A random-field ferromagnet on the square lattice, repeating every 36 sites

The infinite square lattice consists of the integer points (x, y), with metric R² = x² + y². Spins σ = ±1 have H = −Σ J σσ′ − Σ η σ, with bonds on the pairs at R² = 1. The couplings have periods (6,0) and (0,6). Counting x from 0 along each row, the rows y = 0 to 5 of a cell are abcdef, ghijkl, mnopqr, stuvwx, yzABCD, FGKLMN. Two letters name a bond, which may cross into the next cell. Unless listed, J = 1 and η = 0.

Sample 1: η = −1 on a, p, t, v, y, B, K; η = −2 on F; η = −3 on g, l, m, A; η = 3 on e, f, n, s, x; η = −4 on h, q, M; η = 4 on o, C, N.
Sample 2: η = −1 on u; η = 1 on m, w; η = −2 on f, v, z, C, G; η = 2 on t, K; η = −3 on D, M; η = 3 on i, p, s; η = −4 on g, n, x, B, F, N; η = 4 on k, l, o, A.
Sample 3: η = −1 on t; η = 1 on e, g, i, p, A; η = −2 on x; η = 2 on c, d, h, o, q, r, w, z, B; η = −3 on f, m, L; η = 3 on n, u, v, G, K; η = −4 on b, j, y, N; η = 4 on D.
Sample 4: η = −1 on g, y, G; η = 1 on b, u, D; η = −2 on d, f, q, r, C, N; η = 2 on e, m, w; η = −3 on j, v; η = −4 on L, M; η = 4 on i.

Bound each sample's ground-state energy per cell, E₀, over all configurations of the infinite lattice.

Per cell, E = −S + 2W, where S is the sum of the strengths |J| and |η|, and W is that sum over the broken (positive) terms. A path of bonds between opposite fields, written [a…b], must break a bond or an end's field. If such paths are weighted so that those through each term add to at most its strength, their total weight is at most W. Those tried here repeat no letter and have at most 6 terms.

Sample 1 has S = 132. Its shortest candidates have 3 terms ([BC], [CM], [FN], [MN], [af], [eM], [fl], [hn], [mn], [ms], [nt], [op], [st], [sy]), and the best weights give W ≥ 13. Breaking af, eM, fl, hn, mn, ms, op, sy, BC, CM, FN, MN, t in every cell (a single letter is a field) would pay for these, but gives [ekq] no break. Allowing up to 4, 5 terms (57, 185 candidates) gives 20, 22.
The certificate puts weight 1 on [af], [eM], [fl], [hn], [ms], [mn], [nt], [op], [sy], [BC], [CM], [FN], [MN], [ekq], [hio], [ouA], [qwx], [qrx], [vwC], [edcK], [stzA], [FyDN]. So E₀ ≥ −132 + 2·22 = −88.
Setting σ = +1 only on e, f, n, o, s, x, C, D, N breaks af, de, ek, eM, fl, hn, io, mn, ms, nt, op, ou, rx, st, sy, wx, wC, yD, BC, CM, FN, MN, so W = 22 and E₀ = −88. The shortest paths proved 59% of W.

Sample 2 has S = 144. Its shortest candidates have 3 terms ([AB], [GK], [fl], [gl], [gm], [mn], [no], [nt], [ou], [pv], [sx], [tu], [tz], [uA], [vw], [wC], [wx], [zA]), and the best weights give W ≥ 13. Breaking fl, gl, no, nt, pv, sx, tz, zA, AB, GK, m, u, w in every cell would pay for these, but gives [fek] no break. Allowing up to 4, 5, 6 terms (66, 204, 696 candidates) gives 20, 22, 24.
The certificate puts weight 1 on [fl], [gl], [mn], [nt], [no], [pv], [sx], [tz], [uA], [wx], [zA], [AB], [gms], [ghi], [keM], [lrx], [ouv], [syD], [AKG], [BLK], [icbG], [pqwC], [fedcK], [kjdLM]. So E₀ ≥ −144 + 2·24 = −96.
Setting σ = +1 only on c, d, i, j, k, l, m, o, p, q, r, s, t, u, A, K, L breaks bc, de, ek, fl, gl, gm, hi, mn, no, nt, pv, qw, rx, sx, sy, tz, uv, zA, AB, BL, GK, LM, u, w, so W = 24 and E₀ = −96. The shortest paths proved 54% of W.

Sample 3 has S = 142. Its shortest candidates have 3 terms ([BL], [DN], [KL], [bG], [bc], [bh], [dL], [dj], [ef], [gm], [ij], [jp], [mn], [mr], [nt], [rx], [tu], [tz], [wx], [xD], [yD], [yz]), and the best weights give W ≥ 19. Breaking bc, bh, bG, dj, dL, ef, gm, ij, jp, mn, mr, yz, yD, BL, DN, KL, t, x in every cell would pay for these, but gives [bag] no break. Allowing up to 4, 5 terms (74, 268 candidates) gives 24, 25.
The certificate puts weight 1 on [bh], [bG], [bc], [dj], [dL], [ef], [gm], [ij], [jp], [mn], [mr], [tu], [wx], [xD], [yz], [yD], [BL], [DN], [KL], [flr], [jkq], [yFG], [bagh], [ntsy], [BCMN]. So E₀ ≥ −142 + 2·25 = −92.
Setting σ = −1 only on a, b, f, y, F, N breaks ag, bc, bh, bG, ef, fl, sy, yz, yD, DN, FG, MN, j, m, t, x, L, so W = 25 and E₀ = −92. The shortest paths proved 76% of W.

Sample 4 has S = 114. Its shortest candidates have 3 terms ([CD], [DN], [bG], [de], [eM], [ef], [gm], [ij], [mr], [qw], [uv], [vw], [wC], [yD]), and the best weights give W ≥ 10. Breaking bG, gm, ij, mr, uv, e, w, D in every cell would pay for these, but gives [bhg] no break. Allowing up to 4, 5 terms (38, 141 candidates) gives 12, 13.
The certificate puts weight 1 on [bG], [eM], [ef], [ij], [mr], [qw], [uv], [wC], [DN], [dci], [ghi], [msy], [iopv]. So E₀ ≥ −114 + 2·13 = −88.
Setting σ = −1 on the whole cell breaks b, e, i, m, u, w, D, so W = 13 and E₀ = −88. The shortest paths proved 77% of W.

All this took 0.2 s, with the cell's paths already listed.